The one-dimensional exponential model of H₂

Two electrons on a continuous line repel by w(r) = exp(−r/3), in atomic units. Fixed nuclei of charges 1 and 1 at x = −2.5 and 2.5 attract each with v(x) = −exp(−|x + 2.5|/3) − exp(−|x − 2.5|/3). E is the lowest singlet, and E′ the lowest triplet. Nuclear repulsion is not included.

Bounds, including those on v and orbital energies, are rounded outwards (lower ones down, upper ones up). Gaps come from the printed numbers.

Cutting the line at ±11 with Neumann conditions can only lower E, and v ≥ −0.070 outside. With one or two electrons out there, their repulsion dropped and the rest bounded as below, the energy is at least −0.927 − 0.070 = −0.997 or −2 × 0.070 = −0.140. So a lower bound for |x| < 11 holds on the whole line, up to −0.997.

At the nuclei, v(2.5) = −exp(−5/3) − 1 = −1.189. Inside the cuts, orbitals 1 to 4 have energies of at least −0.927, −0.826, −0.544, −0.352. Dropping w gives E ≥ −2 × 0.927 = −1.854.

A preliminary trial state gives E ≤ −1.52. Bazley's inequality w ≥ P[P(w + c)⁻¹P]⁻¹P − c holds for any projection P and shift c > 0. If P keeps the orbital products with energy under the cutoff −1.52 + c, all others stay at or above −1.52, and a finite matrix gives the bound. For the orbitals (1,1) alone, ⟨w⟩ ≈ 0.518 would become 1/1.352 − 0.3 ≈ 0.440 at c = 0.3. The cutoff −1.22 keeps six singlets and gives −1.522. The final trial state's main configurations in the first eight orbitals have these uncertified weights.
orbitals | energy | in that matrix's lowest state | in the final trial state
(1,1) | −2 × 0.927 = −1.854 | 0.5593 | 0.5598
(2,2) | −2 × 0.826 = −1.652 | 0.3435 | 0.3412
(1,3) | −0.927 − 0.544 = −1.471 | 0.0971 | 0.0948
(2,4) | −0.826 − 0.352 = −1.178 | left out | 0.0036
(3,3) | −2 × 0.544 = −1.088 | left out | 0.0003
all others | – | 0.0001 | 0.0003

Rayleigh–Ritz with walls at ±11 gives upper bounds, and gaps are relative to w's effect, 0.333.
c | cutoff | Neumann states | lower | upper | gap | time
0.3 | −1.22 | 6 | −1.5218 | −1.5185 | 0.99% | 40 ms
1 | −0.52 | 25 | −1.521335 | −1.521297 | 0.011% | 40 ms
3 | 1.48 | 110 | −1.5213231 | −1.5213161 | 0.0021% | 60 ms
So −1.5213231 ≤ E ≤ −1.5213161. Removing one electron leaves H₂⁺ in [−0.92643, −0.92642], costing 0.5948861 to 0.5949031.

The same method encloses the other state.
state | bound without w (inside the cuts) | main orbitals and weight | lower | upper | minus E
lowest triplet | −1.753 | (1,2), 92% | −1.5143414 | −1.5143374 | [0.0069747, 0.0069857]

Moving the two nuclei gives:
distance | nuclear repulsion | that plus E | E′ − E
4 | w(4) = 0.2636 | [−1.34545, −1.34544] | [0.02808, 0.02810]
4.5 | w(4.5) = 0.2231 | [−1.33717, −1.33716] | [0.01443, 0.01446]
5 | w(5) = 0.188875603 | [−1.3324475, −1.3324404] | [0.0069747, 0.0069857]
5.5 | w(5.5) = 0.1599 | [−1.32997, −1.32996] | [0.00320, 0.00322]
6.5 | w(6.5) = 0.1146 | [−1.32813, −1.32812] | [0.00059, 0.00061]
The total rises at each step outwards.